One electron on the bare nuclei of C₂H₄F₂ (SMILES CC(F)F)

The 8 nuclei of C₂H₄F₂ are fixed by this idealized Z-matrix, in bohr and degrees:
C1
C2 C1 2.85
F3 C2 2.55 C1 109.5
F4 C2 2.55 C1 109.5 F3 −117
H5 C1 2.05 C2 111 F3 −61
H6 C1 2.05 C2 110 F3 58
H7 C1 2.05 C2 111 F3 178
H8 C2 2.05 C1 112.5 H5 61
One nonrelativistic electron in ℝ³ has H = −½Δ − Σ Zᵢ/rᵢ in atomic units. We enclose the deepest levels of this ion, C₂H₄F₂³³⁺.

Bounds are rounded outwards (lower ones down, upper ones up). Percentages come from the printed numbers.

Near a nucleus Z, the other 7 attract by Φ + U₁ + U₂ + …, where the multipole Uₗ has the angular mean square (Mₗrˡ)²/(2l+1), so M₁ is the field. Its 1s level should be near e = −Z²/2 − Φ. Distances are shown rounded, but all sums use them unrounded.
C1: Φ = 6/2.85 + 2×9/4.41 + 3×1/2.05 + 1/4.10 ≈ 7.891, so e ≈ −25.891. The fields, 0.74 from C2, 0.46 from F3, 0.46 from F4, 0.24 from H5 and 3 more, combine to M₁ = 1.34; M₂ = 0.288 and M₃ = 0.203.
C2: Φ = 6/2.85 + 2×9/2.55 + 2×1/4.06 + 1/4.04 + 1/2.05 ≈ 10.392, so e ≈ −28.392. The fields, 1.4 from F3, 1.4 from F4, 0.74 from C1, 0.24 from H8 and 3 more, combine to M₁ = 1.15; M₂ = 0.392 and M₃ = 0.440.
F3: Φ = 6/4.41 + 6/2.55 + 9/4.10 + 1/4.97 + 1/4.90 + 1/6.19 + 1/3.77 ≈ 6.741, so e ≈ −47.241. The fields, 0.92 from C2, 0.54 from F4, 0.31 from C1, 0.070 from H8 and 3 more, combine to M₁ = 1.75; M₂ = 0.477 and M₃ = 0.148.
F4: Φ = 6/4.41 + 6/2.55 + 9/4.10 + 1/6.19 + 1/4.91 + 1/4.97 + 1/3.75 ≈ 6.741, so e ≈ −47.241. The fields, 0.92 from C2, 0.54 from F3, 0.31 from C1, 0.071 from H8 and 3 more, combine to M₁ = 1.75; M₂ = 0.477 and M₃ = 0.148.

Cutting space into disjoint balls and their exterior, with Neumann conditions, lowers every level. For a nucleus alone in a ball of radius d, the slopes of hydrogen's regular s and p solutions at Zd give floors, in units of Z²: F (d = 1.1) has its first two levels above −0.501×81 and −0.142×81; C (d = 0.8) has its first two levels above −0.509×36 and −0.193×36; H (d = 0.6) has no level under −2.557. In C2's ball the others attract by at most Σ Z/(distance − 0.8) ≈ 6/2.05 + 2×9/1.75 + 2×1/3.26 + 1/3.24 + 1/1.25, which rounds up to 15.0. The exterior's potential is harmonic, so it is lowest on some ball's surface. For each ball, here are that attraction, the floors under its first two levels, and the floor under the potential on its surface.
ball | others | first | second | surface
C1 | 10.7 | −29.1 | −17.7 | −18.2
C2 | 15.0 | −33.4 | −22.0 | −22.5
F3, F4 | 10.1 | −50.7 | −21.7 | −18.3
H8 (the worst H) | 12.3 | −14.9 | – | −14.0
So at most 4 levels lie under ρ = −22.5, set by C2's surface, and the ground energy is at least −50.7, against −578 for the united atom.

With that count, Temple's lower bound lies about σ²/(−22.5 − e) under the energy of a trial function with variance σ². A plain 1s has σ² ≈ M₁²/Z² + 9M₂²/2Z⁴ + 45M₃²/Z⁶. The factor 1 + Σ Uₗ(1/(lZ²) + r/((l+1)Z)), over l ≤ L, cancels those multipoles and gains about 9M₁²/4Z⁴ + 15M₂²/2Z⁶ + 525M₃²/8Z⁸.
C1: σ² ≈ 1.34²/36 + 0.288²/288 + 0.203²/1037 ≈ 0.050, and with every remainder bounded it is at most 0.051, costing 0.051/3.39 = 0.015. Polarizing gains 0.0031 + 1.3×10⁻⁵ + 1.6×10⁻⁶, and leaves σ² ≤ 0.00066, 0.00016, 0.00011 for L = 1, 2, 3.
C2: σ² ≈ 1.15²/36 + 0.392²/288 + 0.440²/1037 ≈ 0.037, and with every remainder bounded it is at most 0.038, costing 0.038/5.89 = 0.0065. Polarizing gains 0.0023 + 2.5×10⁻⁵ + 7.6×10⁻⁶, and leaves σ² ≤ 0.00081, 0.00032, 8.0×10⁻⁵ for L = 1, 2, 3.
F3: σ² ≈ 1.75²/81 + 0.477²/1458 + 0.148²/11810 ≈ 0.038, and with every remainder bounded it is at most 0.038, costing 0.038/24.7 = 0.0015. Polarizing gains 0.0011 + 3.2×10⁻⁶ + 3.3×10⁻⁸, and leaves σ² ≤ 0.00022, 1.2×10⁻⁵, 8.5×10⁻⁶ for L = 1, 2, 3.
F4: σ² ≈ 1.75²/81 + 0.477²/1458 + 0.148²/11810 ≈ 0.038, and with every remainder bounded it is at most 0.038, costing 0.038/24.7 = 0.0015. Polarizing gains 0.0011 + 3.2×10⁻⁶ + 3.3×10⁻⁸, and leaves σ² ≤ 0.00022, 1.2×10⁻⁵, 8.5×10⁻⁶ for L = 1, 2, 3.

Lehmann's method treats the 4 functions together: if (H−λ)(H−ρ) is negative on the span of m of them, m levels lie between λ and ρ. Terms between sites are bounded by Cauchy–Schwarz. This and Ritz's upper bounds take 0.4 s of interval arithmetic. The table has each level's enclosure without polarization, its widths before rounding as L grows, and the best enclosure.
level | near | L=0 | widths at L=1, 2, 3 | best | width/Φ
1 | F4 | [−47.2430, −47.2414] | 9×10⁻⁶, 4×10⁻⁷, 3×10⁻⁷ | [−47.2425145, −47.2425141] | 6×10⁻⁶%
2 | F3 | [−47.2424, −47.2407] | 9×10⁻⁶, 4×10⁻⁷, 3×10⁻⁷ | [−47.2418231, −47.2418227] | 6×10⁻⁶%
3 | C2 | [−28.3981, −28.3915] | 0.0001, 5×10⁻⁵, 1×10⁻⁵ | [−28.39394, −28.39392] | 0.0002%
4 | C1 | [−25.907, −25.891] | 0.0002, 4×10⁻⁵, 3×10⁻⁵ | [−25.89446, −25.89442] | 0.0005%

Only the rounding of the Z-matrix makes Φ differ within {F3, F4}, which symmetry would make equivalent. The C levels spread over at least 2.49, from C2 up to C1. To more digits C1's e is in [−25.8912928, −25.8912927], so level 4 lies between 0.00312 and 0.00317 below it. The balls' −50.7 was 7.3% too low.